Replacing the long-range repulsion in an acyclic C₁₂H₁₄ hydrocarbon by a short-range lower bound

The molecule is C₁₂H₁₄, with the SMILES C=CC=C(C=C)C=CC(=C)C=C. Its 12 carbons, numbered in that order, have one π orbital each, and the 11 bonds are 1–2–3–4–5–6, 7–8–9–10, 11–12, 4–7 and 9–11. The Hamiltonian is H = −Σ tᵢⱼhᵢⱼ + U Σ nᵢ↑nᵢ↓ + Σ Vᵢⱼ(nᵢ − 1)(nⱼ − 1), where hᵢⱼ = Σσ (c†ᵢσ cⱼσ + h.c.) hops along a bond. The hopping tᵢⱼ is 2.2 eV on 2–3, 4–5, 4–7, 8–9 and 9–11, and 2.6 eV on the other bonds, with U = 11.13 eV. The geometry is idealized as flat, with bonds of 1.4 Å and 120° angles; 1–2–3–4, 2–3–4–5, 7–4–5–6, 3–4–7–8, 4–7–8–9, 7–8–9–11 and 8–9–11–12 are trans. The last sum has each pair of atoms once. At r Å apart, Vᵢⱼ is the Mataga–Nishimoto form U/(1 + Ur/14.4) rounded to 0.01 eV, which at the shortest distances gives 5.35 eV at 1.40 Å, 3.87 eV at 2.425 Å and 3.52 eV at 2.80 Å.

E₀ is the lowest energy of this finite Pariser–Parr–Pople model with 12 π electrons. How much of the repulsion can a short-range model keep, while staying below it as an operator?

Bounds are rounded outwards (lower ones down, upper ones up), and the uniform repulsion W is rounded down. Errors come from the printed numbers.

Up to one-body terms the repulsion is ½Σᵢⱼ Vᵢⱼnᵢnⱼ, with Vᵢᵢ = U. Some of its rows are:
atom 1: 11.13, 5.35, 3.87, 2.88, 2.34, 2.27, 2.62, 2.09, 1.87, 1.95, 1.58, 1.43
atom 2: 5.35, 11.13, 5.35, 3.87, 2.88, 2.62, 3.52, 2.62, 2.27, 2.34, 1.87, 1.65
atom 3: 3.87, 5.35, 11.13, 5.35, 3.87, 3.52, 3.87, 2.88, 2.34, 2.27, 1.95, 1.68
atom 4: 2.88, 3.87, 5.35, 11.13, 5.35, 3.87, 5.35, 3.87, 2.88, 2.62, 2.34, 1.95
atom 5: 2.34, 2.88, 3.87, 5.35, 11.13, 5.35, 3.87, 3.52, 2.62, 2.27, 2.27, 1.87
atom 6: 2.27, 2.62, 3.52, 3.87, 5.35, 11.13, 2.88, 2.62, 2.09, 1.87, 1.87, 1.58

Put xᵢ = nᵢ − 1, so that Σxᵢ = 0; all eigenvalues below are on such neutral vectors. If V − W is positive semidefinite on them, dropping ½x·(V − W)x can only lower the energy. This is Onsager's argument, and it leaves the repulsion W and a one-body potential. The simpler model's ground state, tried in the full H, also gives an upper bound. A uniform on-site W can be as large as V's least eigenvalue, 4.594 eV, whose charge pattern is (0.06, −0.20, 0.32, −0.55, 0.33, −0.14, 0.41, −0.33, 0.32, −0.15, −0.14, 0.07). With W = 4.59 eV, the dropped term's mean in H's numerical ground state is spread over V's eigenvectors as follows.

eigenvalue v | ⟨x²⟩ along it | ½(v − 4.59)⟨x²⟩
4.594 | 0.5554 | 0.001
4.784 | 0.5178 | 0.050
5.278 | 0.4531 | 0.156
5.429 | 0.5088 | 0.213
5.911 | 0.4331 | 0.286
6.441 | 0.4290 | 0.397
7.202 | 0.2247 | 0.293
8.020 | 0.1487 | 0.255
10.095 | 0.0771 | 0.212
12.067 | 0.0673 | 0.252
17.755 | 0.0268 | 0.176

A small semidefinite program then chooses, for each of three ranges, a W that is positive semidefinite on neutral vectors and makes that mean nearly least, and V − W ⪰ 0 is checked exactly after rounding. The longest-ranged W is not shown. The table has each entry where some W isn't 0.

atom or pair | V | W on-site | W up to one bond
1 | 11.13 | 7.04 | 7.02
2 | 11.13 | 3.62 | 5.99
3 | 11.13 | 5.35 | 6.03
4 | 11.13 | 3.98 | 5.82
5 | 11.13 | 4.21 | 6.71
6 | 11.13 | 6.12 | 7.42
7 | 11.13 | 4.30 | 5.60
8 | 11.13 | 5.64 | 5.56
9 | 11.13 | 2.89 | 6.28
10 | 11.13 | 6.53 | 7.00
11 | 11.13 | 5.39 | 6.50
12 | 11.13 | 5.46 | 7.51
1–2 | 5.35 | 0 | 0.96
2–3 | 5.35 | 0 | 0.60
3–4 | 5.35 | 0 | 0.63
4–5 | 5.35 | 0 | 0.79
4–7 | 5.35 | 0 | 0.65
5–6 | 5.35 | 0 | 1.46
7–8 | 5.35 | 0 | 0.32
8–9 | 5.35 | 0 | 0.90
9–10 | 5.35 | 0 | 0.96
9–11 | 5.35 | 0 | 0.92
11–12 | 5.35 | 0 | 1.49

Each interacting model's energy is certified by Barta's inequality in Lieb's cone of spin-reflection-positive states, in about 14 s. The best determinant found, which breaks spin symmetry with |n↑ − n↓| up to 0.66, gives −18.562 eV, which is 3.112 eV above the last row's upper bound. Errors are measured from that bound, as shares of this correlation energy.

W | largest eigenvalue of V − W | dropped term's mean in H's state | Σ⟨nᵢ↑nᵢ↓⟩ in the simpler model | E₀ ≥ | E₀ ≤ | lower bound's error
none (Hartree) | 17.76 | 10.191 | 3.00 | −35.710 | −17.566 | 451%
uniform on-site | 13.17 | 2.291 | 2.01 | −24.251 | −21.335 | 83%
on-site | 12.87 | 1.658 | 1.91 | −23.535 | −21.427 | 60%
up to one bond | 9.54 | 0.682 | 1.81 | −22.406 | −21.616 | 24%
up to two bonds | 7.33 | 0.422 | 1.77 | −22.117 | −21.652 | 14%
all of V | 0.00 | 0.000 | 1.72 | −21.675 | −21.674 | –

Cutting V off in the fluctuations x, while keeping the one-body potential, isn't safe. Taking U alone or U and the bonds' Vᵢⱼ as W leaves least eigenvalues of −6.54 and −7.76 eV in V − W, and gives energies of about −14.846 and −21.897 eV, the first of which is above E₀.